Random springs in a harmonic triangular lattice: the zero-point energy

Atoms of mass 1 on an infinite triangular lattice move in two dimensions. A spring along the unit vector d costs ½K(d·(x_i − x_j))², with K = 4 to first neighbours (3 springs per atom) and K = 1 to second neighbours (3 springs per atom). Independently, with probability 1/2, each spring has its stiffness multiplied by 1/4.
Bound the quantum ground-state energy per atom, e, with ħ = 1.

Bounds and ranges, including those in percent, are rounded outwards (lower ends down, upper ends up). Gaps and other percentages come from the printed bounds.

Let ξ = 1 or 1/4 be the factor on a spring's stiffness, so that ξ_k = ⟨ξᵏ⟩ = 5/8, 17/32, 65/128, 257/512. With D the force-constant matrix in mass-weighted coordinates, e = ½ tr √D per atom. This is 3.7250 to 3.7253 if every ξ = 1, and 1.8625 to 1.8627 if every ξ = 1/4. It is jointly concave in the ξ's and, as a trace norm, jointly convex in their square roots. By Jensen's inequality, the uniform crystal with ξ = 5/8 gives e ≤ 2.946, and that with ξ = 9/16 = ⟨√ξ⟩² gives e ≥ 2.793. The latter is also the energy of two pure domains, up to rounding.

At most μ₀ = 2 modes per atom can have ω > 0. The moments μ_k = tr Dᵏ per atom are sums over closed walks on the springs. Staying on one has the weight K(1/m_i + 1/m_j), and stepping to another at the same atom ±K/m times the cosine of their angle. Using one spring j times brings a factor ξ_j:
μ₁ = 30ξ₁ = 75/4
μ₂ = 204ξ₂ + 348ξ₁² = 3909/16
μ₃ = 1560ξ₃ + 6840ξ₁ξ₂ + (5643/2)ξ₁³ = 3842175/1024
μ₄ = 12336ξ₄ + 68928ξ₁ξ₃ + (63279/2)ξ₂² + 117405ξ₁²ξ₂ + 11643ξ₁⁴ ≈ 63138.57

Now 2e sums ω over the modes, and μ_k sums ω²ᵏ. By Hölder's inequality, e ≤ ½√(μ₀μ₁) ≤ 3.0619 and e ≥ ½√(μ₁³/μ₂) ≥ 2.5971. Polynomials that are nonnegative for ω ≥ 0 and have no odd power beyond ω, summed over the modes, do better:
(ω − 2)²(ω − 4)²(ω² + 12ω + 44) = ω⁶ − 48ω⁴ + 1200ω² − 3456ω + 2816 ≥ 0, so 6912e ≤ 2816μ₀ + 1200μ₁ − 48μ₂ + μ₃, or e ≤ 2.9163.
ω(ω − 3)²(ω − 4)²(61ω³ + 854ω² + 4309ω + 8232) = 61ω⁸ − 3194ω⁶ + 64621ω⁴ − 762480ω² + 1185408ω ≥ 0, so 2370816e ≥ 762480μ₁ − 64621μ₂ + 3194μ₃ − 61μ₄, or e ≥ 2.8014.

Such polynomials with n double roots need the moments up to μ_2n, and the best roots are Gauss nodes. The moments are exact, from an expansion in the fluctuations of ξ with the listed number of terms.
n | μ_2n/μ_(2n−1) | terms | e ≥ | e ≤ | gap/upper bound | seconds from n − 1 to n
2 | 16.8 | 2148 | 2.814 | 2.915 | 3.5% | 0.01
3 | 18.5 | 45324 | 2.858 | 2.897 | 1.3% | 0.2
4 | 19.4 | 900918 | 2.8725 | 2.8910 | 0.64% | 5
In all, 2.8725 ≤ e ≤ 2.8910.

The random mixture lies 2.8% to 3.5% above two pure domains. At other probabilities, with n = 3:
probability | μ₁ | μ₂ | e ≥ | e ≤ | excess over domains
0.1 | 27.75 | 482.6325 | 3.5491 | 3.5775 | 0.2% to 1.1%
0.25 | 24.375 | 385.92 | 3.302 | 3.335 | 1.2% to 2.4%
0.75 | 13.125 | 127.17 | 2.370 | 2.412 | 1.7% to 3.7%
0.9 | 9.75 | 68.6325 | 2.056 | 2.094 | 0.3% to 2.3%